The Hartree–Fock weight in PbH₂, from energy moments

PbH₂ lies in the yz plane, with z pointing from Pb along the bisector of its two equal bonds. It has Pb–H = 1.87 Å and ∠HPbH = 90°. Ĥ is the Coulomb Hamiltonian of 6 electrons (18 more are frozen) in 11 orbitals: 5a₁² 3b₂² 6a₁² of Hartree–Fock (RHF) in def2-TZVP (whose core potential replaces a further 60 electrons, not counted in the labels), and the span of their 8 most occupied MP2 natural virtuals. Its rounded integrals define a finite-basis problem, not the continuum one. Energies are in mEh, with totals counted from E(RHF) = −192.952 Eh. The Fock levels are 5a₁ −640, 3b₂ −384, 6a₁ −327, 3b₁ 112, 4b₂ 260, 7a₁ 338, 8a₁ 474, 9a₁ 549, 5b₂ 577, 4b₁ 586 and 2a₂ 652. Percentages are uncertified weights of vectors in excitations i → a of the RHF determinant (only the largest are listed).

ψ is the lowest of 2361 ¹A₁ states (in C₂v), with energy E₀. Bound w = |⟨Φ|ψ⟩|², for the RHF determinant Φ, from its Lanczos coefficients a_k (diagonal) and b_k, which encode its energy moments, and a sharp floor under the second level. Bounds are rounded outwards. Widths are taken from the printed bounds; other table entries, intermediate steps and diagnostics use unrounded values.

As exceptions, (V/D)², the share of the variance and the share of the slack come from the printed numbers.

The second ¹A₁ level (42% 6a₁² → 3b₁²), rounded down, is β = 304. A verified Cholesky factorization of Ĥ − β plus a rank-one term proves that only ψ lies below it (this step needs the whole matrix, and is not timed below). So w is Φ's whole weight below 304. These are the heaviest excitations in ψ, each with the norm V and mean energy D of its part of ĤΦ, and the first-order weight (V/D)² (all uncertified):
excitation | coupling V | energy D | (V/D)² | weight in ψ
3b₂ 6a₁ → 4b₂ 7a₁ | 90 | 896 | 0.010 | 0.012
3b₂² → 4b₂² | 64 | 827 | 0.0060 | 0.0056
6a₁² → 3b₁² | 31 | 421 | 0.0054 | 0.0042
6a₁² → 4b₂² | 56 | 723 | 0.0060 | 0.0041
5a₁ 6a₁ → 3b₁² | 44 | 761 | 0.0033 | 0.0040

Their V² make up 22% of the variance, b₁² = 286.47². With a₁ = 0, Cantelli's inequality gives w ≥ 304²/(304² + 286.47²) ≈ 0.529. Next, a₂ = 1251.91, so the Ritz values are 625.955 ∓ √(625.955² + 286.47²) = −62.44 and 1314.35. As E₀ is below the first, averaging (Ĥ − 1314.35)² in Φ gives w ≤ (286.47² + 1314.35²)/1376.79² ≈ 0.955 (Gauss). For the other side, the pivots of the Lanczos matrix minus β start from d₁ = −304, with d₂ = 1251.91 − 304 + 286.47²/304 = 1217.9. Closing the chain with a* = β + b₂²/d₂ = 304 + 492.65²/1217.9 = 503.3 makes β an eigenvalue, with the levels −88.3, 304 and 1539.4 (Gauss–Radau) and the lowest eigenvector (1, −0.3081, 0.2566). No spectrum with these moments has less weight below β (Chebyshev–Markov–Stieltjes), so w ≥ 1/(1 + 0.3081² + 0.2566²) ≈ 0.861.

Repeating this for 9 steps (28 ms to find a_k and b_k), the lowest levels also enclose E₀ (Lehmann, Ritz). The last column uses the uncertified w = 0.93270:
k | a_k | b_k | d_k | a* | E₀ ≥ | E₀ ≤ | w ≥ | w ≤ | width/(1 − w)
1 | 0 | 286 | −304 | 34 | −270.0 | 0 | 0.529 | 1 | 7.0
2 | 1252 | 493 | 1218 | 503 | −88.3 | −62.4 | 0.861 | 0.955 | 1.4
3 | 1774 | 875 | 1270 | 906 | −74.7 | −69.0 | 0.914 | 0.942 | 0.42
4 | 2133 | 904 | 1227 | 970 | −72.1 | −70.7 | 0.9273 | 0.9359 | 0.13
5 | 2525 | 1208 | 1555 | 1242 | −71.50 | −71.08 | 0.9311 | 0.9342 | 0.046
6 | 2582 | 1216 | 1340 | 1408 | −71.35 | −71.21 | 0.9322 | 0.9334 | 0.018
7 | 2562 | 1215 | 1154 | 1584 | −71.315 | −71.267 | 0.93253 | 0.93300 | 0.0070
8 | 2722 | 1282 | 1137 | 1750 | −71.305 | −71.288 | 0.93263 | 0.93282 | 0.0028
9 | 3058 | 1426 | 1308 | 1860 | −71.3014 | −71.2953 | 0.932668 | 0.932744 | 0.0011

At k = 3, 67% of the slack is in the lower bound, whose spectrum puts 0.043 at 304. The true second level has 4.4×10⁻⁵, and the heaviest excited levels have 0.0044 at 330 (39% 6a₁² → 3b₁²), 0.0043 at 584 (52% 5a₁ → 7a₁) and 0.0038 at 646 (48% 5a₁ 6a₁ → 3b₁²), uncertified. Lowering β to 116 or 4 would leave w ≥ 0.857 or 0.608. Knowing E₀ = −71.30 would give Eckart's w ≥ 304/375.30 ≈ 0.810, and Gordon's w ≤ 1/(1 + (71.30/286.47)²) ≈ 0.942, and then [0.920, 0.936] at k = 2, [0.9299, 0.9334] at k = 3 and [0.93212, 0.93296] at k = 4.

Varying Pb–H, with new orbitals each time:
Pb–H | b₁ | a₂ | b₂ | β | w ≥ (Cantelli) | w at k = 2 | w later | heaviest excitation
1.60 Å | 292 | 1404 | 502 | 322 | 0.549 | [0.884, 0.962] | [0.9431, 0.9462] at k = 5 | 0.71% 6a₁² → 3b₁²
1.87 Å | 286 | 1252 | 493 | 304 | 0.529 | [0.861, 0.955] | [0.9311, 0.9342] at k = 5 | 1.2% 3b₂ 6a₁ → 4b₂ 7a₁
2.20 Å | 273 | 1070 | 494 | 213 | 0.378 | [0.779, 0.946] | [0.9080, 0.9100] at k = 6 | 2.5% 3b₂ 6a₁ → 4b₂ 7a₁

So w falls at each step from 1.60 Å to 2.20 Å.